A moment bootstrap for the spinless model with two repulsions on the square lattice at n = 1/3

Spinless fermions move on an infinite two-dimensional lattice. The bond vectors, in the lattice basis, are of two types:
  α: (1,0), (0,1), with t = 1, V = 2
  β (farther pairs): (1,1), (1,−1), with t = 0, V = 1
Each site has eight bonds.

  H = Σ_bonds [−t T_ij + V n_i n_j],

with T_ij = c†_i c_j + h.c. and n_i = c†_i c_i. There are n = 1/3 fermions per site, and e is the ground-state energy per site. Which families of operators raise the lower bound on e most?

Bounds on e are rounded outwards (lower ones down, upper ones up), and a tiny safety margin can shift even round values. Gaps and percentages come from the rounded bounds.

For any operators O_a, the matrix ⟨O_a† O_b⟩ is positive semidefinite. The expectation values (moments) of a ground state averaged over the symmetries of H obey this. So the least energy of all symmetric moments that do, and that have the given density, is a lower bound, which a sum of squares certifies. Sites are named by position, so 10 is the site at (1,0). The equation of motion
  [c(11), H] = −[c(01) + c(10) + c(12) + c(21)] + [n(00) + n(02) + n(20) + n(22)] c(11) + 2 [n(01) + n(10) + n(12) + n(21)] c(11)
suggests which O to try.

Positive density matrices on single bonds, kept throughout, give e ≥ −1.3334. At that optimum the amplitudes g = ⟨c†_i c_j⟩ around a site have Σg² = 4 × 0.333² + 4 × 0.000² ≈ 0.444, above Pauli's limit ⟨n⟩(1 − ⟨n⟩) = 0.333 × 0.667 ≈ 0.222. Operators are taken from windows: those of radius 0 to 3, counted in bonds, around the sites 00 01 10 11 hold 4, 16, 36 and 64 sites. Taking as O every c_i and c†_i in the largest window gives −0.7630. With windows of radius 0, 1, 2 and 3 this bound is −1.0001, −0.8011, −0.7743 and −0.7630.

Upper bounds come from trial states. Uncorrelated sites, filled at random, have energy 2/3. A Hartree–Fock state with about equal densities on all sites gives e ≤ −0.2373. Separate strips holding 17/20 of the bonds, in matrix-product states of bond dimension 120, give e ≤ −0.2261. A gap is the distance from a lower bound to −0.2373, relative to the energy 2/3 + 0.2373 ≈ 0.9040 gained over the uncorrelated sites.

Each round now tries every remaining family and keeps the best. One-site operators fill the window of radius 2, and the others that of radius 1, which has 42 bonds. Here a pair i, j is a bond; a triple i, j, k is any three connected sites; l is two bonds from i; ñ_i = n_i − ½. Adjoints are included. The 7-site ρ is the density matrix of the sites 01 02 10 11 12 20 21. A ground state also has ⟨[H, O]⟩ = 0, which is tried for number-conserving O of low degree whose equation needs no new moments. Each entry is the rise of the rounded lower bound, in percent of the distance 0.5257 from −0.7630 to the upper bound, and 0 stands for anything under 0.05.
family | new moments at first | round 1 | round 2 | round 3
{n_i, c†_i c_j} | 132 | 70.4 | 1.6 | 0.1
c_i c_j | 43 | 36.6 | 0 | 0
ñ_i c_j | 242 | 76.6 | kept | kept
c_i c_j c_k | 608 | 0 | 0.5 | 0
ñ_i c_l | 415 | 17.9 | 4.8 | kept
7-site ρ | 464 | 67.9 | 2.5 | 0.5
⟨[H, O]⟩ = 0 | 0 | no equations | no equations | no equations
Once ñ_i c_j is in, the gain from c_i c_j c_k grows from 0% to 0.5%. Most of what {n_i, c†_i c_j} offered in round 1 is also supplied by ñ_i c_j. Most of what 7-site ρ offered in round 1 is also supplied by ñ_i c_j.

In the ladder each row adds to those above it. The last columns are some uncertified means at one optimum. Sums and limits use their unrounded values.
added | moments | largest matrix | seconds for this solve alone | lower bound | gap | T_ij on α | n_i n_j on α | n_i n_j on β | Σg² | Pauli's limit
bonds only | 5 | 2 | <0.1 | −1.3334 | 121% | 0.667 | 0.000 | 0.000 | 0.444 | 0.222
c_i | 38 | 64 | 0.1 | −0.7630 | 58% | 0.381 | 0.000 | 0.000 | 0.175 | 0.222
ñ_i c_j | 280 | 148 | 1 | −0.3601 | 14% | 0.357 | 0.045 | 0.088 | 0.147 | 0.222
ñ_i c_l | 842 | 244 | 10 | −0.3348 | 11% | 0.358 | 0.048 | 0.094 | 0.149 | 0.222
7-site ρ | 1224 | 244 | 13 | −0.3322 | 10% | 0.360 | 0.049 | 0.095 | 0.151 | 0.222
all the others at once | 1767 | 244 | 20 | −0.3294 | 10% | 0.364 | 0.051 | 0.098 | 0.156 | 0.222

From the bound −0.3322 after round 3, leaving out ñ_i c_j costs 0.0633; c_i costs 0.0566; ñ_i c_l costs 0.0149; 7-site ρ costs 0.0026.

The gap 0.0921 of the best bound splits among the terms of H by the difference of their uncertified means:
term | coefficient per site | mean in the bound | in the best trial state | part of the gap
T_ij on α bonds | −2 | 0.3642 | 0.3749 | −0.021
n_i n_j on α bonds | 4 | 0.0509 | 0.0760 | 0.100
n_i n_j on β bonds | 2 | 0.0976 | 0.1043 | 0.013

Result: −0.3294 ≤ e ≤ −0.2373, a gap of 10%.